Is there a gap in a qubit chain with the moves 001 ↔ 110, 010 ↔ 011 and 100 ↔ 111?

Each site of an infinite chain has the states |0⟩, |1⟩, and H = Σhᵢ, where hᵢ acts on 3 consecutive sites as P₁ + P₂ + P₃ + P₄, with orthogonal projectors on
P₁: |001⟩ − 3|110⟩
P₂: 3|010⟩ − 2|011⟩
P₃: |100⟩ + 2|111⟩
P₄: |101⟩
Bound Δ, the infimum of the positive spectrum over all finite defects and domain walls between zero-energy states.

All bounds are rounded outwards (lower ones down, upper ones up). The percentage width comes from the printed bounds, as does the percentage after “at least”, which is rounded down.

Up to period 3, the repeating pattern on which no term acts is 0.

Upper bounds. H maps a finite defect in such patterns only to other shapes and positions of it, and any positive level among these is at least Δ (z is the Bloch phase per step, tried at ±1). A search of hundreds of defects for low levels gave this example:
- …000 1 000… reaches more than 1000 shapes. Keeping 3, 10, 40, 200, 1000 of them, always adding the narrowest neighbour (widths up to 3, 5, 7, 9, 11), and minimizing ⟨H²⟩/⟨H⟩, which ignores zero modes, gives Δ ≤ 0.617, 0.375, 0.3539, 0.35273, 0.35269, the last at z = 1.

On 4 sites, h₁+h₂ splits the strings on which it acts into connected classes:
0001 0100 0101 0110 0111: [[13,0,0,−39,0], [0,116,0,−60,52], [0,0,220,0,−60], [−39,−60,0,157,0], [0,52,−60,0,144]]/130, characteristic polynomial (x − 1)(4225x⁴ − 16900x³ + 19630x² − 5460x + 8), eigenvalues 0.00147, 0.403, 1, 1.60, …
0010 0011 1000 1001 1100 1101 1110 1111: [[103,−60,0,0,−39,0,0,0], [−60,53,0,0,0,−39,0,0], [0,0,26,0,0,0,52,0], [0,0,0,39,0,0,−39,52], [−39,0,0,0,143,0,0,52], [0,−39,0,0,0,247,0,0], [0,0,52,−39,0,0,221,0], [0,0,0,52,52,0,0,208]]/130, eigenvalues 0.0287, (10 − 3√10)/10, 0.184, 0.775, …
1010 1011: [[22,−6], [−6,17]]/13, eigenvalues 1, 2

On 5 sites, h₁+h₂+h₃ has these classes:
the 21 strings connected to 00001: eigenvalues 0.00808, 0.0763, 0.162, 0.229, …
the 10 strings connected to 00010: eigenvalues 0.0378, 0.485, 0.635, 1.01, …

A short certificate, checked exactly, is M = 0.4{h₁,h₂} + 0.41{h₂,h₃} + 0.19{h₃,h₄} + 0.73{h₁,h₃} + 0.27{h₂,h₄} + {h₁,h₄} + ΣᵢΣ_P aᵢ(P) Pᵢ ≥ 0, where h = ΣP:
projector | a₁, a₂, a₃, a₄ | 1 − Σa
P₁ | 0.09, 0.4, 0.25, 0.1 | 0.16
P₂ | 0.22, 0.3, 0.23, 0.09 | 0.16
P₃ | 0.6, −0.05, 0.2, 0.09 | 0.16
P₄ | −0.4, −0.2, 1.1, 0.34 | 0.16
The anticommutators have total weight 1 at each distance up to 3, as in H², and farther terms commute and have products ≥ 0. So the translates of M add up to at most H² − 0.16H, and Δ ≥ 0.16.

Lower bounds. Let εₘ be the least nonzero level of m consecutive terms with open ends. Terms more than 2 apart commute, so their products are ≥ 0, and ‖h‖ ≤ 1. Squaring the block and adding its translates, as Knabe did, then gives Δ ≥ (mεₘ − 2²)/(m − 2), which no length below makes positive. More flexibly, a semidefinite program makes Σᵢⱼhᵢhⱼ/(m − |i − j|) − γΣhᵢ/m + Y⊗1 − 1⊗Y ≥ 0 on the block, where Y acts on the excited states of m − 1 terms, within each class of strings that they connect. Over all translates Y cancels and only distant products are missing, so H² ≥ γH and Δ ≥ γ.
m | largest matrix | εₘ ≥ | in the class of | unknowns in Y | γ | seconds
3 | 21 | 0.00807 | 00001 | 54 | 0.202 | 0.03
4 | 42 | 0.00836 | 000001 | 286 | 0.339 | 0.06
5 | 85 | 0.00861 | 0000001 | 1134 | 0.3509 | 0.6
6 | 170 | 0.00862 | 00000001 | 4558 | 0.35231 | 19
7 | 341 | 0.00863 | 000000001 | – | not run | 0.08

What mattered at m = 5. Each version of that inequality is limited by a worst block state (uncertified), whose products at distance 0, 1, … add up to about the best γ, in units of its energy. With Y = 0 it has 1, 1, 51, 20, 27% of its energy on successive terms, whereas Y forces equal shares.
version | % of its energy in the leading parts of h | products by distance | γ
Y = 0 | P₁: 61, P₂: 17, P₄: 15, P₃: 7 | 1.000, −0.621, −0.857, 0.059, 0.036 | none
no products beyond distance 2 | P₁: 41, P₂: 36, P₃: 20, P₄: 3 | 1.000, −0.589, −0.129 | 0.281
full | P₁: 40, P₂: 36, P₃: 22, P₄: 2 | 1.000, −0.575, −0.124, 0.044, 0.007 | 0.3509

So 0.35231 ≤ Δ ≤ 0.35269, a width of 0.11% of the upper bound. The level ε₇ ≤ 0.00864, with ≈0, <1, 2, 2, 51, 20, 25% of its energy on successive terms, lies at least 97% below Δ: the ends put it inside the bulk gap.